The Jordan–Wigner solution of the transverse-field Ising model on an open chain of five sites

Each site has a spin ½ with Pauli matrices X, Y, Z, and a string is a product of these. Enclose the lowest eigenvalue E₀ of
  (a) H = −2X₁X₂ + 2X₂X₃ + 2X₃X₄ − 2X₄X₅ − Z₁ − Z₂ − 3Z₃ − Z₄ − Z₅
  (b) H = −3X₁X₂ − 3X₂X₃ − 3X₃X₄ − 3X₄X₅ − Z₁ − Z₂ − 2Z₃ − Z₄ − Z₅

Bounds, including intermediate ones, are rounded outwards (lower ones down, upper ones up). Percentages come from the rounded numbers as printed.

(a) Let aⱼ = Z₁⋯Zⱼ₋₁Xⱼ and bⱼ = Z₁⋯Zⱼ₋₁Yⱼ, which all anticommute and square to 1. Then X₁X₂ = ia₂b₁, X₂X₃ = ia₃b₂, X₃X₄ = ia₄b₃, X₄X₅ = ia₅b₄, Z₁ = −ia₁b₁, Z₂ = −ia₂b₂, Z₃ = −ia₃b₃, Z₄ = −ia₄b₄, Z₅ = −ia₅b₅. So H = Σ Mⱼₖ iaⱼbₖ. Rotating the a's and the b's separately makes M diagonal, so the levels are Σ ±ε over its singular values ε.

Here M = [[1, 0, 0, 0, 0], [−2, 1, 0, 0, 0], [0, 2, 3, 0, 0], [0, 0, 2, 1, 0], [0, 0, 0, −2, 1]] and MMᵀ = [[1, −2, 0, 0, 0], [−2, 5, 2, 0, 0], [0, 2, 13, 6, 0], [0, 0, 6, 5, −2], [0, 0, 0, −2, 5]], with characteristic polynomial x⁵ − 29x⁴ + 250x³ − 762x² + 549x − 9 = (x − 1)(x⁴ − 28x³ + 222x² − 540x + 9). Its roots x = ε² give
  ε² = 1, so ε = 1
  0.12 < ε < 0.13, where x⁴ − 28x³ + 222x² − 540x + 9 goes from about 1.3 to −0.063
  2.28 < ε < 2.29, where it goes from about −2.1 to 0.56
  2.48 < ε < 2.49, where it goes from about 2.1 to −0.88
  4.06 < ε < 4.07, where it goes from about −152 to 3.4
The lowest level is at least −0.13 − 1 − 2.29 − 2.49 − 4.07 = −9.98 and at most −9.940.

So −9.980 ≤ E₀ ≤ −9.940, and the gap 2ε to the next level is at least 0.24. The term-by-term bound, −15, is 50% deeper than this lower bound.

(b) Here M = [[1, 0, 0, 0, 0], [−3, 1, 0, 0, 0], [0, −3, 2, 0, 0], [0, 0, −3, 1, 0], [0, 0, 0, −3, 1]] and MMᵀ = [[1, −3, 0, 0, 0], [−3, 10, −3, 0, 0], [0, −3, 13, −6, 0], [0, 0, −6, 10, −3], [0, 0, 0, −3, 10]], with characteristic polynomial x⁵ − 44x⁴ + 670x³ − 4132x² + 8369x − 4 = (x − 4)(x⁴ − 40x³ + 510x² − 2092x + 1). Its roots x = ε² give
  ε² = 4, so ε = 2
  0.02 < ε < 0.03, where x⁴ − 40x³ + 510x² − 2092x + 1 goes from about 0.16 to −0.88
  3.07 < ε < 3.08, where it goes from about −11 to 1.9
  3.43 < ε < 3.44, where it goes from about 0.97 to −12
  4.33 < ε < 4.34, where it goes from about −4.1 to 104
The lowest level is at least −0.03 − 2 − 3.08 − 3.44 − 4.34 = −12.89 and at most −12.850.

So −12.890 ≤ E₀ ≤ −12.850, and the gap 2ε to the next level is at least 0.04. The term-by-term bound, −18, is 40% deeper than this lower bound.